Frustrated array of π junctions on the zigzag chain: moment bootstrap

On the infinite zigzag chain (short bonds join i to i + 1, and long bonds i to i + 2), each site has a phase θ and an integer charge n = −i∂/∂θ. A site has 2 short bonds and 2 long bonds. With θ_ij = θ_i − θ_j,
H = ½ Σ n_i² + 3 Σ_short cos θ_ij + (3/2) Σ_long cos θ_ij.
Bound the ground-state energy per site, e.

Bounds and proved ranges are rounded outwards (lower ends down, upper ends up). Gaps come from the rounded bounds.

A first lower bound is an uncertainty relation. Let C + iS = −3 Σ_short exp i(θ − θ_j) − (3/2) Σ_long exp i(θ − θ_j) around a site, so that C² + S² ≤ 81. For A = n − i(0.2)S, A†A ≥ 0 reads n² ≥ 0.2C − 0.04S². A site's energy is at least ½n² − ½C ≥ 0.02C² − 0.4C − 1.62, so e ≥ −3.62.

Trial states give the upper bounds −1.252 from a mean-field product with |⟨exp iθ⟩| = 0.87; −1.285 from a product of clusters of 3 sites; −1.252, −1.305, −1.323 and −1.326 from matrix-product states of bond dimension 2, 4, 8 and 12.

The bootstrap works with the moments of a large periodic lattice's ground state, which stays a ground state when averaged over the space group, complex conjugation, the global phase and (θ, n) → (−θ, −n). Let 1 be a neighbour of site 0 across a short bond and 2 be a neighbour across a long bond, with a prime for another such neighbour, and average over the choices. Products are Weyl-ordered. Then
e = ½⟨n²⟩ + 3⟨cos(θ₀ − θ₁)⟩ + (3/2)⟨cos(θ₀ − θ₂)⟩.
Minimizing this under constraints that the ground state obeys gives a lower bound. For any operators O, the matrix ⟨O†O′⟩ is positive (positivity), and ⟨[H, O]⟩ = 0 (stationarity). As no O can lower the energy, the matrix G(O, O′) = ½⟨O†[H, O′] + O′†[H, O]⟩ is positive too (stability). For example,
⟨[H, n₀ exp i(θ₀ − θ₁)]⟩ = 3/2 + (3/2)⟨cos(θ₁ − θ₁′)⟩ + (3/2)⟨cos(θ₁ − θ₂)⟩ − ⟨n₀n₁ cos(θ₀ − θ₁)⟩ + ⟨n₀² cos(θ₀ − θ₁)⟩ − (3/2)⟨cos(2θ₀ − 2θ₁)⟩ − (3/2)⟨cos(2θ₀ − θ₁ − θ₁′)⟩ − (3/2)⟨cos(2θ₀ − θ₁ − θ₂)⟩ = 0
⟨[H, n₀ exp i(θ₀ − θ₂)]⟩ = 3/4 + 3⟨cos(θ₁ − θ₂)⟩ + ¾⟨cos(θ₂ − θ₂′)⟩ − ⟨n₀n₂ cos(θ₀ − θ₂)⟩ + ⟨n₀² cos(θ₀ − θ₂)⟩ − ¾⟨cos(2θ₀ − 2θ₂)⟩ − 3⟨cos(2θ₀ − θ₁ − θ₂)⟩ − ¾⟨cos(2θ₀ − θ₂ − θ₂′)⟩ = 0
G(n, n) = −3⟨cos(θ₀ − θ₁)⟩ − (3/2)⟨cos(θ₀ − θ₂)⟩
G(exp(iθ), exp(iθ)) = 1/2
G(n exp(iθ), n exp(iθ)) = 1/8 + (3/2)⟨n²⟩ − 3⟨cos(θ₀ − θ₁)⟩ − (3/2)⟨cos(θ₀ − θ₂)⟩
G(exp(iθ), n exp(iθ)) = 1/4 + ⟨n²⟩

The first rung is positivity for the operators 1, n₀, and n_j and exp ±iθ_0j for the 4 neighbours j of site 0. Later rungs add stationarity and stability, which grow with the moments in use, and these groups of operators (not counting any that the first rung has):
phases (29 operators): exp iθ within seven steps
far (42 operators): n and exp iθ_ij on bonds with an end within two steps
two-step (20 operators): exp iθ_ik for two-step paths ijk that contain site 0
doubles (44 operators): exp 2iθ_ij on bonds at site 0, and exp ±i(θ_ji + θ_jk) for paths ijk that contain site 0
kicks (26 operators): exp iθ_i times 1, n_i, n_j or exp iθ_ij on the same bonds
currents (16 operators): n_i exp ±iθ_ij there
Each dual certificate is checked in interval arithmetic. Its residual is controlled by a priori bounds from ⟨n²⟩ ≤ 9.0, which holds because e is at most the energy of n = 0.

Each row keeps the earlier constraints. Where there was a choice, the first column shows the gap that each candidate would leave, and the best was taken. Gaps to −1.326 are relative to the best trial state's gain over the state n = 0, which is 1.326.
gap if added | added | moments | largest matrix | e ≥ | gap | seconds (other candidates excluded)
– | first rung | 15 | 14 | −1.661 | 25% | 0.01
phases 25%, far 23%, two-step 16%, doubles 12%, kicks 15%, currents 15%, stationarity 25%, stability 25% | doubles | 166 | 58 | −1.480 | 12% | 0.06
phases 12%, far 8.1%, two-step 7.8%, kicks 11%, currents 6.7%, stationarity 12%, stability 12% | currents | 206 | 74 | −1.415 | 6.7% | 0.1
phases 6.7%, far 5.2%, two-step 5.3%, kicks 6.7%, stationarity 6.5%, stability 6.6% | far | 387 | 116 | −1.395 | 5.2% | 0.3
phases 5.2%, two-step 4.4%, kicks 5.2%, stationarity 4.8%, stability 4.8% | two-step | 478 | 130 | −1.384 | 4.4% | 0.5
phases 4.4%, kicks 4.4%, stationarity 4.3%, stability 4.2% | stability | 859 | 130 | −1.382 | 4.2% | 3
phases 4.2%, kicks 4.2%, stationarity 3.8% | stationarity | 859 | 130 | −1.376 | 3.8% | 3
phases 3.8%, kicks 3.8% | phases | 879 | 130 | −1.376 | 3.8% | 3
– | kicks | 1149 | 130 | −1.376 | 3.8% | 3
The last rung has 129 stationarity equations. Its gap is 5.1% without doubles, 5.1% without currents, 4.3% without far, 4.3% without two-step, 4.3% without stability, 4.2% without stationarity and still 3.8% without phases or without kicks.

Some optimal moments of the first and last rungs follow. They are uncertified, and quantities at an optimum use their unrounded values. Extremizing a moment on the last rung, with the energy held below the best trial state's, proves a range for it. A dash marks a first-rung moment that isn't in e.
moment | first rung | last rung | proved range
⟨n²⟩ | 0.51 | 0.78 | 0.65 to 0.96
⟨cos(θ₀ − θ₁)⟩ | −0.44 | −0.41 | −0.53 to −0.29
⟨cos(θ₀ − θ₂)⟩ | −0.40 | −0.36 | −0.57 to −0.08
⟨n₀n₁⟩ | – | −0.19 | −0.30 to −0.06
⟨cos(2θ₀ − 2θ₁)⟩ | – | −0.16 | −0.27 to 0.02
At the last optimum, G(exp(iθ), n exp(iθ))² ≤ G(exp(iθ), exp(iθ)) G(n exp(iθ), n exp(iθ)) reads 1.03² ≤ 0.500 × 3.05. In all, −1.376 ≤ e ≤ −1.326. Fitted to the last rung's moments, the operator A ≈ n₀ + 0.99i Σ_short sin θ_0j + 0.67i Σ_long sin θ_0j + 0.15i Σ_short sin 2θ_0j + 0.15i Σ_long sin 2θ_0j has ⟨A†A⟩ = 0.031 before rounding, against 0.78 for its first term alone, so its square is a nearly tight constraint.

With doubles, currents, far, two-step and stability added, at other Josephson couplings:
factor | e ≥ | trial state's e | ⟨n²⟩
1/4 | −0.201 | −0.181 | 0.12 to 0.37
1/2 | −0.554 | −0.501 | 0.24 to 0.67
2 | −3.216 | −3.164 | 0.95 to 1.39
4 | −7.132 | −7.061 | 1.54 to 2.02